Barta's bound for the XXZ model on a polyhedron of 4 triangles, 4 quadrilaterals and 4 pentagons

For 14 spins 1/2, H = Σ (−SᵢˣSⱼˣ − SᵢʸSⱼʸ + 2 SᵢᶻSⱼᶻ) over 24 bonds: the path 1–2–…–14, 1–3, 1–10, 2–9, 3–5, 4–11, 6–9, 6–11, 7–14, 8–14, 10–13, 12–14. Bound the lowest energy E with total Sᶻ = 0, and the step from E to the lowest energy with Sᶻ = 1.

Bounds are rounded outwards (lower ones down, upper ones up) unless marked “about”, and the stars' minima are rounded down. Errors and the step's range come from the printed bounds.

Every exchange element is −1/2, though the graph has odd loops, so E ≥ min Hψ/ψ for any ψ > 0 on the 3432 configurations with 7 spins down. If a counts antiparallel bonds, ψ = 1 has Hψ/ψ = 12 − 1.5a. As a is at most 20 and averages 24×2×7×7/(14×13) = 168/13, −18 ≤ E ≤ −7.384.

Take ψ = tᵃ with t = 1.41. Exchanging an antiparallel bond's spins adds −½t^(the change in a) to the diagonal energy. The worst configuration at each a:
a | configurations | down spins of the worst | Hψ/ψ
20 | 4 | {2,3,4,6,8,10,12} | −8 − ½(4t⁻¹ + 4t⁻² + 4t⁻³ + 4t⁻⁵ + 4t⁻⁶) ≥ −11.752
19 | 16 | {1,2,4,6,8,10,12} | −7 − ½(t + 4t⁻¹ + 3t⁻² + 4t⁻³ + 2t⁻⁴ + 3t⁻⁵ + 2t⁻⁶) ≥ −11.241
18 | 40 | {2,4,5,7,8,10,12} | −6 − ½(2t + 6t⁻¹ + 2t⁻² + 6t⁻³ + 2t⁻⁴) ≥ −11.364
17 | 96 | {2,3,4,7,8,10,12} | −5 − ½(t³ + t + 1 + 6t⁻¹ + 2t⁻² + 3t⁻³ + 2t⁻⁴ + t⁻⁵) ≥ −11.116
16 | 260 | {1,4,6,7,9,10,12} | −4 − ½(6t + 2 + 2t⁻¹ + 4t⁻² + 2t⁻⁵) ≥ −11.125
15 | 464 | {2,4,5,8,9,10,12} | −3 − ½(t⁴ + t² + 2t + 1 + 7t⁻¹ + 2t⁻² + t⁻³) ≥ −11.044
14 | 512 | {2,3,4,6,8,9,12} | −2 − ½(t⁶ + t² + 2t + 2 + 4t⁻¹ + 2t⁻² + 2t⁻³) ≥ −11.612
13 | 576 | {2,4,5,6,8,9,12} | −1 − ½(t⁶ + t² + 3t + 3 + 4t⁻¹ + t⁻³) ≥ −11.135
12 | 612 | {2,3,5,6,8,9,12} | −½(t⁶ + 3t² + 4t + 2 + 2t⁻¹) ≥ −11.441
11 | 368 | {1,4,6,7,9,10,11} | 1 − ½(2t⁵ + 2t³ + 4t + 3) ≥ −11.697
10 | 224 | {1,4,5,6,7,10,11} | 2 − ½(t⁵ + t⁴ + 2t³ + 3t² + 2t + t⁻¹) ≥ −10.313
9 | 160 | {1,2,6,7,9,10,11} | 3 − ½(2t⁵ + 6t³ + 1) ≥ −11.483
8 | 76 | {2,3,5…9} | 4 − ½(2t⁶ + 2t³ + 2t² + 2t) ≥ −10.060
7 | 16 | {1…7} | 5 − ½(t⁵ + 3t³ + 3t²) ≥ −4.974
6 | 8 | {1…6,9} | 6 − ½(4t³ + 2t²) ≥ −1.595
So E ≥ −11.752. Raising t worsens the row a = 11, and lowering it a = 20. Numerically, those values of a hold 0.29% and 15% of the true state's weight.

For comparison, a star of d bonds with Sᶻ = m has its lowest level at −Δ/4 − ½√((d+1)²/4 + (Δ² − 1)m²) if |m| ≤ (d − 1)/2, where Δ = 2 is the zz coupling. Its polarized states, at Δd/4, lie higher. H is half the sum of the stars of 3 and 4 bonds around every site, with the minima −0.5 − ½√(2² + 3×1²) and −0.5 − ½√(2.5² + 3×1.5²), so E ≥ ½(−8×1.823 − 6×2.303) = −14.201.

The eigenvector certifies −10.70145 ≤ E ≤ −10.70144. Barta's and Rayleigh's bounds, each optimized, with parameters counted after symmetry and errors relative to that upper end:
  tᵃ (1 parameter): −11.742 (9.7%) and −10.564 (1.3%)
  a factor per bond (4 parameters): −11.464 (7.1%) and −10.604 (0.91%)
  + pairs at distance 2 (11 parameters): −11.151 (4.2%) and −10.643 (0.55%)
  + all pairs (13 parameters): −11.116 (3.9%) and −10.649 (0.49%)
Rayleigh's best t is about 1.581, and at its unrounded value Barta's bound is about −19.6.

With 6 spins down, such functions give [−10.895, −10.344]. So by them alone the step lies between −10.895 + 10.649 = −0.246 and −10.344 + 11.116 = 0.772, which doesn't even show its sign. That sector's eigenvector certifies [−10.43850, −10.43849], and the two eigenvectors narrow the difference to [0.26294, 0.26296].